The best order of 7 unequal ions in a linear harmonic trap

7 classical particles move on the x axis: 6 of kind A (charge q = 1, trap energy 0.5x²) and 1 of kind B (charge q = 1, trap energy x²). A pair at distance r adds qq′/r. Find the order in the ground state, and enclose its energy E₀.

Bounds, including the cost of other orders, are rounded outwards (lower ones down, upper ones up), and the closest rival's energy down and its slack up. Percentages come from the printed bounds.

Clusters first. Write each trap energy as kx²/2. The k total 8, so Lagrange's identity bounds the trap energy below by Σ_pairs kk′r²/16, and each pair can be minimized alone.
pair | number | energy | best r | minimum
AA | 15 | (1/16)r² + 1/r | 2 | 0.7500
AB | 6 | (1/8)r² + 1/r | 1.587 | 0.9449
So E₀ ≥ 16.91. The sum of a triple's three such pair energies has the minimum (certified as below) AAA 2.5104 (×20), ABA 2.7630 (×15). Each pair lies in 5 triples, and dividing the total by 5 gives E₀ ≥ 18.33. The 35 clusters of 4, divided by 10, give 19.89. The 21 clusters of 5, divided by 10, give 20.89.

In a fixed order each pair energy is convex in x′ − x, so it lies above its tangent at trial positions, a constant force qq′/r². The particles then decouple. With G the net force on one from the others, minimizing kx²/2 − Gx gives E ≥ E_trial − Σ (kx − G)²/(2k) for that whole order. Take AAABAAA at −2.25, −1.41, −0.69, 0, 0.69, 1.41, 2.25. For each later particle, a row gives the distance, the pair energy and the force on that particle.
A₁ | 0.84, 1.19048, 1.417 | 1.56, 0.64103, 0.411 | 2.25, 0.44444, 0.198 | 2.94, 0.34014, 0.116 | 3.66, 0.27322, 0.075 | 4.5, 0.22222, 0.049
A₂ | 0.72, 1.38889, 1.929 | 1.41, 0.70922, 0.503 | 2.1, 0.47619, 0.227 | 2.82, 0.35461, 0.126 | 3.66, 0.27322, 0.075
A₃ | 0.69, 1.44928, 2.1 | 1.38, 0.72464, 0.525 | 2.1, 0.47619, 0.227 | 2.94, 0.34014, 0.116
B₄ | 0.69, 1.44928, 2.1 | 1.41, 0.70922, 0.503 | 2.25, 0.44444, 0.198
A₅ | 0.72, 1.38889, 1.929 | 1.56, 0.64103, 0.411
A₆ | 0.84, 1.19048, 1.417
particle | G | kx | slack
A₁ | −2.266 | −2.25 | 0.00013
A₂ | −1.443 | −1.41 | 0.00054
A₃ | −0.628 | −0.69 | 0.0019
B₄ | 0 | 0 | 0
A₅ | 0.628 | 0.69 | 0.0019
A₆ | 1.443 | 1.41 | 0.00054
A₇ | 2.266 | 2.25 | 0.00013
The rows' pair energies sum to 3.11153 + 3.20213 + 2.99025 + 2.60294 + 2.02992 + 1.19048, and the trap adds 7.52670. The minimum for AAABAAA is therefore in [22.6488, 22.6540].

trial for AAABAAA | lower | upper | gap/E₀
equal spacing 0.8 from −2.4, matched to the equilibrium | 21.8 | 22.9 | 4.9%
equilibrium rounded to 0.1 | 22.43 | 22.68 | 1.1%
equilibrium rounded to 0.01 | 22.6488 | 22.6540 | 0.023%
equilibrium rounded to 0.001 | 22.6535755 | 22.6535808 | 2.3×10⁻⁵%
Measured from the final upper bound, the cluster bounds leave 25%, 19%, 12% and 7.8%.

The closest rival, AAAABAA, taken at −2.31, −1.48, −0.76, −0.09, 0.57, 1.32, 2.18, has the unbalanced forces −0.007, 0.045, −0.035, 0.045, −0.084, 0.043, −0.008, so it can't go below its energy less its slack, 22.848 − 0.006 = 22.842. Certifying all 4 orders (up to reflection) at their equilibria, in interval arithmetic, took under 0.01 s.
rank | order | spacings | E, at least
1 | AAABAAA | 0.84, 0.73, 0.69, 0.69, 0.73, 0.84 | 22.6535798
2 | AAAABAA | 0.83, 0.72, 0.67, 0.65, 0.76, 0.86 | 22.847
3 | AAAAABA | 0.83, 0.71, 0.66, 0.65, 0.65, 0.92 | 23.459
4 | AAAAAAB | 0.82, 0.70, 0.66, 0.64, 0.65, 0.65 | 24.60
The first equilibrium's energy is at most 22.6535799. So 22.6535798 ≤ E₀ ≤ 22.6535799, and the ground state is AAABAAA. Any inequivalent order costs at least 0.19 more, about 0.84% of E₀.